Sharing the kinetic energy among the terms of the potential 2 ln r + 10r² + r³

In the continuum in three dimensions, H = −∇² + V(r) (ħ = 1, mass ½), with V(r) = 2 ln r + 10r² + r³. Bound the lowest level E for ℓ = 0, ℓ = 1 and ℓ = 3 by splitting H into three one-term problems. Errors, in brackets, are relative to the kinetic energy.

Bounds are rounded outwards (lower ones down, upper ones up), and the scaled levels ε are rounded down. Errors come from the printed numbers.

Give each term a share x of T = −∇². The lowest level of a sum is at least the sum of the lowest levels, which by scaling are 2[ε − ½ ln(2/x)] for 2 ln r, √10 √x ε for 10r² and x^(3/5) ε for r³. Each ε is the level for coefficients of unit size. It depends on λ, where the centrifugal term is (λ² − ¼)/r². For r², ε = 2 + 2λ. Validated node counts bound ε from below in the other cases. The best shares make ⟨T⟩ equal in the pieces' own ground states. Next, λ²/r² can have its own shares y, so that a piece's kinetic part is proportional to x(−d²/dr² − 1/(4r²)) + yλ²/r², and its own λ is λ√(y/x). The best y make the pieces agree on ⟨1/r²⟩ too. Moments are uncertified, as is a piece's slack, which is its energy in the true state minus its lowest level. Errors are measured from the middle of the true level's interval.

For ℓ = 0, λ = 0.5, and the true level has 8.644641 < E < 8.644642, ⟨T⟩ ≈ 5.54 and ⟨1/r²⟩ ≈ 7.62. With ε = 1.04433, 3 and 3.45056, equal shares give 0.297 + 5.477 + 1.785, or E ≥ 7.55 (20%), and ⟨T⟩ ≈ 3.00, 8.22 and 3.21. Shares 0.181, 0.7335 and 0.0855 give −0.3137 + 8.1250 + 0.7890, or E ≥ 8.600 (0.81%), with ⟨T⟩ ≈ 5.52, 5.54 and 5.54, and ⟨1/r²⟩ ≈ 8.98, 7.38 and 6.97. With both kinds of share:
term | x | y | own λ | ε | level | ⟨1/r²⟩ | share of slack
2 ln r | 0.15 | 0.244 | 0.63770 | 1.15053 | −0.2892 | 7.66 | 80%
10r² | 0.756 | 0.6846 | 0.47580 | 2.9516 | 8.1156 | 7.64 | 6%
r³ | 0.094 | 0.0714 | 0.43577 | 3.28367 | 0.7948 | 7.65 | 14%
This sums to E ≥ 8.621 (0.43%), so y removes 47% of the error. The radial function exp(−½(r/b)²) has ⟨H⟩ ≈ 1.5/b² + 0.03649 + 2 ln b + 15b² + 2.25676b³. At b = 0.52 that is 5.54734 − 1.27136 + 4.05600 + 0.31732, so E ≤ 8.6493 (0.084%). The radial function exp(−½(r/b)^1.9) has ⟨H⟩ ≈ 1.37138824/b² + 0.1134921 + 2 ln b + 16.4282175b² + 2.6083788b³. At b = 0.497 that is 5.5519768 − 1.2848384 + 4.0579176 + 0.3202136, so E ≤ 8.64527 (0.011%).

For ℓ = 1, λ = 1.5, and the true level has 16.02632 < E < 16.02633, ⟨T⟩ ≈ 8.97 and ⟨1/r²⟩ ≈ 2.41. With ε = 1.64114, 5 and 6.19185, equal shares give 1.491 + 9.129 + 3.203, or E ≥ 13.82 (25%), and ⟨T⟩ ≈ 3.00, 13.7 and 5.77. Shares 0.112, 0.777 and 0.111 give 0.3999 + 13.9374 + 1.6558, or E ≥ 15.993 (0.37%), with ⟨T⟩ ≈ 8.93, 8.97 and 8.95, and ⟨1/r²⟩ ≈ 2.68, 2.39 and 2.30. With both kinds of share:
term | x | y | own λ | ε | level | ⟨1/r²⟩
2 ln r | 0.073 | 0.136 | 2.0474 | 1.86165 | 0.41286 | 2.42
10r² | 0.797 | 0.763 | 1.4677 | 4.93531 | 13.93297 | 2.41
r³ | 0.13 | 0.101 | 1.3221 | 5.68665 | 1.67195 | 2.41
This sums to E ≥ 16.0177 (0.096%), so y removes 74% of the error. The radial function r exp(−½(r/b)²) has ⟨H⟩ ≈ 2.5/b² + 0.703157 + 2 ln b + 25b² + 4.51352b³. At b = 0.528 that is 8.96752 − 0.57416 + 6.96960 + 0.66438, so E ≤ 16.0274 (0.012%).

For ℓ = 3, λ = 3.5, and the true level has 30.315276 < E < 30.315277, ⟨T⟩ ≈ 16.0 and ⟨1/r²⟩ ≈ 1.01. With ε = 2.28414, 9 and 12.2734, equal shares give 2.78 + 16.43 + 6.35, or E ≥ 25.5 (30%), and ⟨T⟩ ≈ 3.00, 24.6 and 11.4. Shares 0.0626, 0.7934 and 0.144 give 1.1041 + 25.3506 + 3.8369, or E ≥ 30.291 (0.15%), with ⟨T⟩ ≈ 16.0, 16.0 and 16.0, and ⟨1/r²⟩ ≈ 1.08, 1.01 and 0.992. With both kinds of share:
term | x | y | own λ | ε | level | ⟨1/r²⟩
2 ln r | 0.036 | 0.0702 | 4.8875 | 2.56882 | 1.12026 | 1.01
10r² | 0.794 | 0.7918 | 3.4951 | 8.99029 | 25.33284 | 1.02
r³ | 0.17 | 0.138 | 3.1534 | 11.1737 | 3.85893 | 1.01
This sums to E ≥ 30.3120 (0.020%), so y removes 87% of the error. The radial function r³ exp(−½(r/b)²) has ⟨H⟩ ≈ 4.5/b² + 1.388871 + 2 ln b + 45b² + 10.31661b³. At b = 0.531 that is 15.959654 + 0.122884 + 12.688245 + 1.544616, so E ≤ 30.31540 (0.00077%).